How strongly is ¹²⁷I⁻–⁴He bound?

Let ρ = r/(4.6 Å) > 0 be the scaled separation in ¹²⁷I⁻–⁴He, and u = 1/ρ. At rotational quantum number J, in cm⁻¹,

H = −B d²/dρ² + BJ(J + 1)u² + V, B = 0.2053, V = −29.4u⁴ + 25.4u⁶ − 163.9u⁸ + 219.9u¹⁰ − 88.4u¹² + 12.2u¹⁴.

B belongs to the reduced mass 3.88 daltons. V was fitted to counterpoise-corrected CCSD(T) energies in a diffuse triple-zeta basis from 4.0 to 7.8 Å (rms error 0.08% of the depth), so its coefficients are not the true long-range constants. The rounded numbers define H, whose continuum starts at 0.

Bound the lowest energy E at J = 0, and find the highest J at which H has a negative eigenvalue. All claims are about this model, not about experiment.

Bounds, including the tabulated min U and any figure marked "at least" or "at most", are rounded outwards (lower ones down, upper ones up). The percentages below come from the printed numbers.

V is lowest at u = 0.9767 (r = 4.710 Å), so E ≥ −24.565. The harmonic quantum there is 21.47. For any W(u), H = B(−d/dρ + W)(d/dρ + W) + U at J = 0, with U = V − 0.2053(W² + u² dW/du), so E ≥ min U. The wall 12.2u¹⁴ keeps U bounded below only if W has degree at most 7, with a top coefficient of at most 7.71 in size. With a constant and one power, the bounds and their slack (the distance to the best upper bound below, −15.20468) are:

W | min U | slack/zero-point energy (9.36)
10 − 10u | −22.7 | 80%
9.9 − 11u² | −20.5 | 57%
9.4 − 12u³ | −18.5 | 35%
9 − 12.4u⁴ | −16.7 | 16%
6.1 − 8.2u⁵ | −18.1 | 31%
4 − 4.6u⁶ | −20.4 | 56%
2 − 2.5u⁷ | −21.9 | 72%

The best of these has U ≈ −16.629 + 16.423u⁴ + 10.183u⁵ + 25.400u⁶ − 195.467u⁸ + 219.900u¹⁰ − 88.400u¹² + 12.200u¹⁴, with minima −16.63 at u = 0 and −16.60 at u = 0.97. Each row below adds the power for which the search found the highest bound (the time is for its last solution alone):

added | W | min U | slack | time
u | 7.12 + 4.113u − 14.75u⁴ | −15.77 | 6.0% | 400 ms
u⁷ | 0.2854 + 15.2876u − 20.7046u⁴ + 1.1023u⁷ | −15.256 | 0.55% | 400 ms
u⁵ | 8.60348 − 0.94536u + 11.36757u⁴ − 28.4029u⁵ + 5.3321u⁷ | −15.2076 | 0.031% | 200 ms
u² | 8.52932 + 1.17085u − 4.90722u² + 19.88204u⁴ − 34.9907u⁵ + 6.2718u⁷ | −15.2061 | 0.015% | 200 ms
u³ | −7.689662 + 113.45882u − 321.484428u² + 460.76567u³ − 335.01849u⁴ + 87.175676u⁵ − 1.252644u⁷ | −15.20486 | 0.0019% | 200 ms

From above, ρ^51 exp(−46.2ρ) has ⟨uⁿ⟩ = 92.4ⁿ(102 − n)!/102!. Its kinetic energy is 4.339 and ⟨V⟩ = −21.013 + 16.305 − 98.493 + 129.058 − 52.909 + 7.783, so E ≤ −14.92. With the same exponential, Ritz's method gives −15.190 with ρ^50 to ρ^53, −15.20446 with ρ^48 to ρ^57 and −15.20468 with ρ^41 to ρ^70. The dissociation energy of ¹²⁷I⁻–⁴He thus lies in [15.20468, 15.20486] cm⁻¹, at least 61.8% of the well's depth. The harmonic level, min V plus half the quantum or −13.83, is too high by at least 1.3.

Rotation unbinds the pair once 0.2053J(J + 1) + U/u² ≥ 0 everywhere. With W = 0, V/u² ≥ −27.13, which rules out J ≥ 12. With W = 9.33u − 14.5u⁴,

U/u² ≈ −19.787 − 29.400u² + 67.455u³ + 25.400u⁴ − 207.064u⁶ + 219.900u⁸ − 88.400u¹⁰ + 12.200u¹² ≥ −20.560,

and 0.2053·10·11 = 22.583 rules out J ≥ 10. At J = 9, 60 powers of ρ give an energy of at most −0.825. So the last bound rotational level of ¹²⁷I⁻–⁴He has J = 9.

Gaps and ratios use the printed bounds unless stated. Intermediate decimals and uncertified values are each rounded from full precision. The final lower bound is that of the W with 7 adjustable terms.